Proving the ground-state spin of a dimer of edge-sharing t₂g ions with seven electrons as the crystal field varies

The cluster has six orbitals and seven electrons, with model parameters in eV:
- ions A and B: orbitals xz, yz and xy at ε = 0, with xz and yz raised by 0.5; U = 4, J = 0.8
Each atom has Σ εᵢnᵢ + U Σ nᵢ↑nᵢ↓, plus Kanamori's (U − 5J/2)nᵢnⱼ − 2J Sᵢ·Sⱼ + J(c†ᵢ↑c†ᵢ↓cⱼ↓cⱼ↑ + h.c.) for each pair of its orbitals. The hopping −t Σσ (c†ᵢσ cⱼσ + h.c.) has t = 0.6 for A(xy)–B(xy); t = −0.2 for A(xz)–B(yz) and A(yz)–B(xz).

Let H(λ) be this Hamiltonian with λ eV added to the levels of A(xy) and B(xy). E(S) is the finite model's lowest energy with seven electrons and total spin S. Which spin is lowest at each point of 0 ≤ λ ≤ 4?

Lower bounds are rounded down (after a tiny safety margin that can shift even round values), intervals where the spin is proved are rounded inwards, and those that contain a crossing outwards. Percentages come from the printed intervals.

Values on a grid prove nothing in between, but each E is a minimum of functions linear in λ, and so is concave. It therefore lies above the chord through any two lower bounds, between their points, and below the straight line ⟨H(λ)⟩ of any one trial state, whose slope is that state's occupation of the raised orbitals. The lower bounds below come from verified Cholesky factorizations (the numbers of multiplets are 210 for S = 1/2, 84 for S = 3/2 and six for S = 5/2; 0.4 s in all), and the lines from the lowest state at each point, rounded upwards.

λ | E(1/2) ≥ | line above E(1/2) | E(3/2) ≥ | line above E(3/2) | E(5/2) ≥ | line above E(5/2)
0 | 20.0374 | 20.0375 + 2.9995λ | 19.9047 | 19.9048 + 2.9997λ | 19.7999 | 19.8001 + 3.0001λ
0.5 | 21.5370 | 20.0376 + 2.9991λ | 21.4045 | 19.9049 + 2.9996λ | 21.2999 | 19.8001 + 3.0001λ
0.8 | 22.1692 | 20.5667 + 2.0033λ | 22.1911 | 20.5894 + 2.0023λ | 22.1999 | 19.8001 + 3.0001λ
1 | 22.5698 | 20.5672 + 2.0027λ | 22.5915 | 20.5897 + 2.0019λ | 22.6999 | 20.7001 + 2.0001λ
2 | 24.5716 | 20.5694 + 2.0012λ | 24.5928 | 20.5911 + 2.001λ | 24.6999 | 20.7001 + 2.0001λ
2.5 | 25.5720 | 20.5708 + 2.0006λ | 25.5932 | 20.5916 + 2.0007λ | 25.6999 | 20.7001 + 2.0001λ
2.6 | 25.7721 | 20.5713 + 2.0004λ | 25.7933 | 20.5917 + 2.0007λ | 25.8999 | 20.7001 + 2.0001λ
3 | 26.5717 | 20.5845 + 1.9958λ | 26.3367 | 23.1598 + 1.059λ | 26.6999 | 20.7001 + 2.0001λ
3.5 | 27.0084 | 26.691 + 0.0908λ | 26.8621 | 23.2091 + 1.0438λ | 27.6999 | 20.7001 + 2.0001λ
4 | 27.0472 | 26.7799 + 0.0669λ | 27.3812 | 23.2468 + 1.0337λ | 28.6999 | 20.7001 + 2.0001λ

The lines above E(3/2) from λ = 3 and 3.5 meet at λ ≈ 3.2434, at a height of 26.5946. The nearest rival chord, under E(1/2), is at 26.7843 there and clears both ends too, so S = 3/2 on that whole interval. Between λ = 0.5 and 0.8, the chord under E(1/2) minus the line 19.8001 + 3.0001λ above E(5/2) goes from 0.23685 to −0.03098, which gives S = 5/2 from 0.5 up to 0.76. Between λ = 2.6 and 3, the chord under E(3/2) minus the line 20.5713 + 2.0004λ above E(1/2) goes from 0.02096 to −0.2358, which gives S = 1/2 from 2.6 up to 2.63. Between λ = 3 and 2.6, the chord under E(1/2) minus the line 23.1598 + 1.059λ above E(3/2) goes from 0.2349 to −0.1411, which gives S = 3/2 from 3 down to 2.76. The points were chosen one at a time, each near the middle of a long stretch that was still open. Using every interval's chords and the lines from its two ends, they decide this much:

point added | proved | share of the range left open
0 and 4 | S = 5/2 on (0, 0.09); S = 1/2 on (3.82, 4) | 93%
2 | S = 5/2 on (0, 0.15); S = 1/2 on (1.94, 2.03) and (3.75, 4) | 88%
1 | S = 5/2 on (0, 0.33); S = 1/2 on (0.97, 2.03) and (3.75, 4) | 59%
3 | S = 5/2 on (0, 0.33); S = 1/2 on (0.97, 2.08) and (3.66, 4); S = 3/2 on (2.76, 3.4) | 40%
2.5 | S = 5/2 on (0, 0.33); S = 1/2 on (0.97, 2.54) and (3.66, 4); S = 3/2 on (2.76, 3.4) | 28%
0.5 | S = 5/2 on (0, 0.66); S = 1/2 on (0.95, 2.54) and (3.66, 4); S = 3/2 on (2.76, 3.4) | 19%
0.8 | S = 5/2 on (0, 0.76); S = 1/2 on (0.77, 2.54) and (3.66, 4); S = 3/2 on (2.76, 3.4) | 12%
3.5 | S = 5/2 on (0, 0.76); S = 1/2 on (0.77, 2.54) and (3.66, 4); S = 3/2 on (2.76, 3.65) | 6.0%
2.6 | S = 5/2 on (0, 0.76); S = 1/2 on (0.77, 2.63) and (3.66, 4); S = 3/2 on (2.76, 3.65) | 3.8%

The sextet and the doublet cross somewhere in 0.76 ≤ λ ≤ 0.77. At λ = 0.8 their lines' slopes are 3.0001 and 2.0033, so raising λ favours the doublet. The doublet and the quartet cross somewhere in 2.63 ≤ λ ≤ 2.76. The quartet and the doublet cross somewhere in 3.65 ≤ λ ≤ 3.66. At λ = 3.5 their lines' slopes are 1.0438 and 0.0908, so raising λ favours the doublet.